Quantum bond vibrations in a C₁₃H₇⁺ skeleton with one four-membered ring and three five-membered rings

In a Su–Schrieffer–Heeger model without Coulomb terms, 12 π electrons in all, each of spin ½, move on 13 carbon atoms, bonded along 1–2–3–4–5–6–7–8–9–10–3, 2–5, 4–8, 6–13–12–11–7. The one-electron matrix h has −t on each of the 16 bonds, and each t is the coordinate of its own untruncated oscillator, with the potential (t − 1)²/κ and the quantum ω. In units of an unstrained bond's hopping, κ = 1 and ω = 0.05. Enclose the ground energy E, counted from the free oscillators' zero-point energy.

Bounds are rounded outwards (lower ones down, upper ones up), and both terms of a bond's energy are rounded so as to lower it. The tables' gaps come from the printed numbers.

At t = 1, det(x + h) = x¹³ − 16x¹¹ + 92x⁹ − 6x⁸ − 237x⁷ + 42x⁶ + 272x⁵ − 86x⁴ − 111x³ + 48x² + 4x − 2. The occupied Hückel levels are −2.678, −1.986, −1.579, −1.072, −0.750, −0.545, which before rounding give −17.219. A Lewis structure that doubles 2–5, 3–4, 6–13, 7–8, 9–10, 11–12, at t = 2, gives E ≤ −6·3 = −18.

At any geometry the electrons' energy is at least −tr|X| − μ, with X = h − μ, and tr|X| ≤ tr(A + XA⁻¹X)/2 for every matrix A > 0. That is quadratic in the t's, so H lies above a set of softened harmonic oscillators. For μ = 0 and a diagonal A, each atom adds −A/2. A bond gains −ct², with c the mean of 1/A on its two atoms, and its ground energy is −c/(1 − κc) + (ω/2)(√(1 − κc) − 1).
A = 2.6, as in McClelland's bound, gives E ≥ −13·1.3 − 16(0.625 + 0.0054) = −26.9864. Better, take A = 1.8 on the one atom with one bond, 2.4 on the five atoms with two bonds and 2.8 on the seven atoms with three bonds:
one bond of type 1–3: c = 115/252, 1 − κc = 137/252, energy −0.8395 − 0.0066
three bonds of type 2–2: c = 5/12, 1 − κc = 7/12, energy −0.7143 − 0.006
four bonds of type 2–3: c = 65/168, 1 − κc = 103/168, energy −0.6311 − 0.0055
eight bonds of type 3–3: c = 5/14, 1 − κc = 9/14, energy −0.5556 − 0.005
So E ≥ −(1·1.8 + 5·2.4 + 7·2.8)/2 − 1·0.8461 − 3·0.7203 − 4·0.6366 − 8·0.5606 = −26.7382.

From above, relaxing the bonds to t = 1 + κp, with p the bond order, moves the levels to −3.99, −3.05, −2.53, −1.69, −1.42, −1.05, at an elastic cost of 5.198. From the unrounded levels, that determinant gives E ≤ −22.270, and mixing in states with one phonon and one electron–hole pair gives E ≤ −22.313 (20 ms). The unrounded levels' HOMO–LUMO gap goes from 0.320 to 1.032. The tables give upper minus lower bound relative to the upper bound's gain over Hückel, here 5.094. The choice A = |X|, with μ at the Fermi level, makes the inequality exact at one geometry. At the relaxed one its diagonal is 1.73, 2.46, 2.18, 2.20, 2.18, 2.36, 2.28, 2.30, 2.06, 2.10, 2.05, 2.11, 1.99. The first two rows are worked above, and the last bound is a separate certificate with a full matrix A.
A | E ≥ | gap
a number | −26.9864 | 92%
by number of bonds | −26.7382 | 87%
|X| with every t ≈ 1.53 | no bound: the oscillators are unstable | undefined
|X| at the relaxed geometry | no bound: the oscillators are unstable | undefined
optimized (0.3 s) | −22.503 | 3.7%

The optimized A leaves frequencies of 0.06, 0.10, 0.24, 0.31, 0.33, 0.40, 0.44, 0.51, 0.58, 0.60, 0.61, 0.67, 0.69, 0.74, 0.77, 0.80 times ω. Against the determinant it loses 0.233, 12% of that in the potential's minimum and 88% in zero-point energy, while the phonon admixture gains 0.043. Uncertified:
bonds | Hückel p | relaxed t | mean t in the lower bound
1–2 | 0.79 | 1.90 | 1.87
2–3 | 0.41 | 1.28 | 1.31
2–5 | 0.37 | 1.30 | 1.31
3–4 | 0.53 | 1.67 | 1.56
3–10 | 0.47 | 1.44 | 1.49
4–5 | 0.50 | 1.49 | 1.49
4–8 | 0.44 | 1.29 | 1.35
5–6 | 0.55 | 1.57 | 1.57
6–7 | 0.35 | 1.24 | 1.27
6–13 | 0.64 | 1.70 | 1.64
7–8 | 0.60 | 1.73 | 1.64
7–11 | 0.52 | 1.45 | 1.50
8–9 | 0.44 | 1.41 | 1.45
9–10 | 0.76 | 1.80 | 1.74
11–12 | 0.70 | 1.77 | 1.70
12–13 | 0.55 | 1.49 | 1.54

one change | range of relaxed t | E ≥, relaxed A | E ≥, optimized A | E ≤ | gap
ω = 0.03 | as above | unstable | −22.421 | −22.296 | 2.5%
ω = 0.3 | as above | unstable | −23.416 | −22.490 | 18%
ω = 0.5 | as above | unstable | −24.042 | −22.603 | 27%
ω = 1 | as above | unstable | −25.405 | −22.823 | 46%
κ = 0.1 | 1.03 to 1.08 | −17.742 | −17.742 | −17.717 | 5.0%
κ = 0.2 | 1.06 to 1.16 | −18.266 | −18.264 | −18.217 | 4.7%
κ = 0.3 | 1.09 to 1.25 | −18.790 | −18.787 | −18.720 | 4.5%
κ = 1.2 | 1.27 to 2.10 | unstable | −23.607 | −23.361 | 4.0%
κ = 1.5 | 1.32 to 2.39 | unstable | −25.308 | −24.950 | 4.6%